Sturmian bounds for H₁₂¹¹⁺ as a twisted hexagonal prism

Nuclei 1–6 (charge 1) are at height z = 1.2, 2 from the z axis, at azimuths 7.5°, 67.5°, …, 307.5°; nuclei 7–12 (charge 1) are at height z = −1.2, 2 from the z axis, at azimuths −7.5°, 52.5°, …, 292.5°. They are held fixed. An electron in ℝ³, at distances r₁, …, r₁₂ from them, has H = −½Δ − 1/r₁ − … − 1/r₁₂ in atomic units. We enclose its ground energy E.

Bounds are rounded outwards (lower ones down, upper ones up). Gaps come from the printed bounds.

The point group D₆ makes all 12 sites equivalent. The table gives the distances Rᵢⱼ, the potential of the other charges Zⱼ, and ⟨H⟩ (rounded up) in each nucleus's own 1s orbital. Distances, overlaps and matrices are shown rounded, but used unrounded.
site | to 1–12 | Σ Zⱼ/Rᵢⱼ | 1s energy
1 | 2 (×2), 2.46, 2.85, 3.42, 3.46 (×2), 3.98, 4, 4.41, 4.64 | 3.57 | −3.99
Site 1 gives E ≤ −3.99, and merging all 12 units of charge gives E ≥ −72.

In the inner product of −½Δ + k²/2, k/rᵢ = Σₙ Pᵢₙ/n, where Pᵢₙ projects on the n² Sturmians of shell n about site i (hydrogen orbitals, all with exponent k). So H ≥ −k²/2 exactly when K = Σ ZᵢPᵢₙ/n is at most k (Birman–Schwinger). Past shell N, replacing 1/n by 1/(N+1) raises K and gives a lower bound on E, while replacing it by 0 gives an upper bound. As Σₙ Pᵢₙ = 1, either leaves a finite matrix.

For N = 1, K ≤ 6 + ½Σ ZᵢPᵢ₁, and that sum's nonzero eigenvalues are those of Mᵢⱼ = S(Rᵢⱼ)Zⱼ, with the overlap S(R) = (1+kR)e^(−kR). For a positive v, the top one lies between the least and greatest (Mv)ᵢ/vᵢ (Collatz–Wielandt). At k = 6.6, S(2) = 2.6×10⁻⁵ and the rest are under 0.0005. Each row sums to 1 + 2×2.6×10⁻⁵ + …, which unrounded is at most 1.001. So K ≤ 6 + 1.001/2 ≤ 6.6, and E ≥ −21.78.
For the upper bound, K ≥ Σ ZᵢPᵢ₁. At k = 1.6, S(2) = 0.171, S(2.46) = 0.097, S(2.85) = 0.058, S(3.42) = 0.027, S(3.46) = 0.026, S(3.98) = 0.013, S(4) = 0.012, S(4.41) = 0.0070 and S(4.64) = 0.0051. Each row sums to 1 + 2×0.171 + 0.097 + 0.058 + 0.027 + 2×0.026 + 0.013 + 0.012 + 0.0070 + 0.0051, which unrounded is at least 1.613. So K reaches 1.613 ≥ 1.6, and E ≤ −1.28.

More shells, with k tuned, give these bounds in interval arithmetic. Only functions invariant under D₆ are needed, as the ground state is positive.
N | functions | tail 12/(N+1) | lower | upper | gap/(−E) | time
1 | 1 | 6 | −21.2 | −1.2 | 422% | 10 ms
2 | 5 | 4 | −10.9 | −1.9 | 190% | 10 ms
3 | 14 | 3 | −7.09 | −2.79 | 91% | 20 ms
4 | 30 | 12/5 | −5.45 | −3.55 | 40% | 20 ms
6 | 91 | 12/7 | −4.80 | −4.51 | 6.1% | 30 ms
8 | 204 | 4/3 | −4.751 | −4.713 | 0.80% | 80 ms
12 | 650 | 12/13 | −4.7403 | −4.7316 | 0.18% | 0.7 s
16 | 1496 | 12/17 | −4.7385 | −4.7353 | 0.068% | 3.6 s
17 | 1785 | 2/3 | −4.7384 | −4.7356 | 0.059% | 5.0 s
From N = 8 to 17 the gap falls like N^−3.5. The upper bound passes site 1's −3.99 by N = 6. An uncertified Ritz calculation in 552 Gaussians gives −4.7373.

A cut only misprices the weight beyond it. Here, uncertified, are the N = 17 trial state's weights ⟨Pᵢₙ⟩ in percent, the Gaussians' ⟨1/rᵢ⟩ = −∂E/∂Zᵢ, and the same derivative of the N = 2 lower bound.
site | n=1 | 2 | 3 | 4 | 5 | 6 | 7 | n>7 | ⟨1/rᵢ⟩ | at N=2
1 | 2.5 | 6.9 | 14.5 | 22.2 | 23.3 | 16.9 | 8.9 | 4.8 | 0.429 | 1.81
So ⟨−½Δ⟩ ≈ −4.737 + 12×0.429 ≈ 0.41.

Multiplying every length by t, at N = 12, with the nuclear repulsion U ≥ 21.43/t:
t | E | gap/(−E) | E + U at least
0.25 | [−15.6486, −15.6446] | 0.026% | 70.0
0.5 | [−8.7989, −8.7939] | 0.057% | 34.0
0.75 | [−6.1511, −6.1446] | 0.11% | 22.4
1 | [−4.7403, −4.7316] | 0.18% | 16.6
1.25 | [−3.864, −3.851] | 0.34% | 13.2
1.5 | [−3.267, −3.249] | 0.55% | 11.0
2 | [−2.516, −2.476] | 1.6% | 8.19
E rises with t (Lieb–Simon), so each row's lower bound holds out to the next, starting from −72 at t = 0. That keeps E + U above hydrogen's −0.5 for all t ≤ 2.